Consistent marginals for the cluster chain in a symmetry-breaking field

Each site n ∈ ℤ has a spin ½, with Pauli matrices Xₙ, Yₙ, Zₙ, and

H = Σₙ [−XₙZₙ₊₁Xₙ₊₂ − 0.5 Xₙ − 0.75 Zₙ].

Bound the ground-state energy per site, e, by requiring a cluster's density matrix to look translation invariant.

Gaps and percentages come from the printed, rounded numbers, unless stated otherwise.

On sites 1, 2, 3, sharing each term equally among its copies gives

K = −X₁Z₂X₃ − (1/6) (X₁ + X₂ + X₃) − (1/4) (Z₁ + Z₂ + Z₃),

whose translates add up to H. The lowest of the 8 levels of K is −1.6534. So e ≥ −1.654 (bounds are verified and rounded outwards). Averaged over translations, the true state has the same reduced density matrix (marginal) on sites 1, 2 and on 2, 3, and minimizing ⟨K⟩ under that condition raises the bound to −1.437. To see what matters, each row below requires one more operator to have the same mean on all its copies in the cluster. Each was picked for its gain and simplicity, from up to 13 tried at that step.

operator | copies' means in the previous optimal density matrix | e ≥ | part of the full gain so far | lost if only this row is dropped (from unrounded values)
Zₙ | 0.25, 0.98, 0.25 | −1.497 | 72% | 29%
Xₙ | 0.66, 0.55, 0.66 | −1.487 | 77% | 24%
ZₙXₙ₊₁ | 0.73, 0.53 | −1.459 | 90% | 10%
XₙZₙ₊₁ | 0.52, 0.71 | −1.437 | 100% | 10%

The multipliers of these conditions add terms that cancel between translates. Rounded, they give the certificate

K′ = −X₁Z₂X₃ + 0.08 X₁ − 0.66 X₂ + 0.08 X₃ − 0.39 Z₁ + 0.03 Z₂ − 0.39 Z₃ + 0.18 Z₁X₂ − 0.18 Z₂X₃ − 0.18 X₁Z₂ + 0.18 X₂Z₃.

The lowest of the 8 levels of K′ is −1.4476. So e ≥ −1.448. The last row's −1.437 uses the multipliers before rounding, in a separate certificate.

Matrix-product states of bond dimension χ give e ≤ −1.4054 (χ = 2), −1.40624 (χ = 4) and −1.40626 (χ = 8 to 32). The best product state found has −1.24410, so the correlation energy is about 0.16216. The table's three lower bounds impose no condition, equal means for the terms of H, and equal marginals. The gap from the third to −1.40626 is given relative to the correlation energy.

cluster | states | no condition | terms of H | marginals | gap | time
1, 2, 3 | 8 | −1.654 | −1.487 | −1.437 | 19% | 0.3 s
1…4 | 16 | −1.505 | −1.437 | −1.430 | 15% | 0.01 s
1…5 | 32 | −1.493 | −1.422 | −1.4093 | 1.9% | 0.02 s
1…6 | 64 | −1.468 | −1.4124 | −1.4093 | 1.9% | 0.09 s
1…7 | 128 | −1.460 | −1.4102 | −1.40681 | 0.34% | 2 s

Hence −1.40681 ≤ e ≤ −1.40626. The lower bound comes from the marginals on sites 1…7, by a separate certificate that is not printed. On sites 1…7, operators outside H close 86% of the gap left at −1.4102.

uncertified mean | optimum on 3 spins | on 7 | trial state
XₙZₙ₊₁Xₙ₊₂ | 0.700 | 0.678 | 0.677
Xₙ | 0.588 | 0.643 | 0.646
Zₙ | 0.591 | 0.543 | 0.542
ZₙXₙ₊₁ | 0.548 | 0.559 | 0.560
XₙZₙ₊₁ | 0.548 | 0.559 | 0.560

The optimum has entropy 0.36 bits on sites 1, 2, 3 but 0.66 on 1, 2, a drop that no translation-invariant state can have. On 1…7 the drop is 0.19 bits.

With coefficient g on O = Zₙ, equal marginals within sites 1…6 and freshly optimized trial states with χ ≤ 16 give:

g | e ≥ | e ≤ | product state | gap | ⟨O⟩ at the optimum | in the trial state
−0.375 | −1.22924 | −1.22843 | −1.01425 | 0.38% | 0.401 | 0.397
−0.75 | −1.4093 | −1.40626 | −1.24410 | 1.9% | 0.548 | 0.542
−1.125 | −1.6356 | −1.6300 | −1.5040 | 4.4% | 0.654 | 0.647
−1.5 | −1.8975 | −1.8895 | −1.7885 | 7.9% | 0.740 | 0.734
−2.25 | −2.503 | −2.492 | −2.416 | 14% | 0.862 | 0.862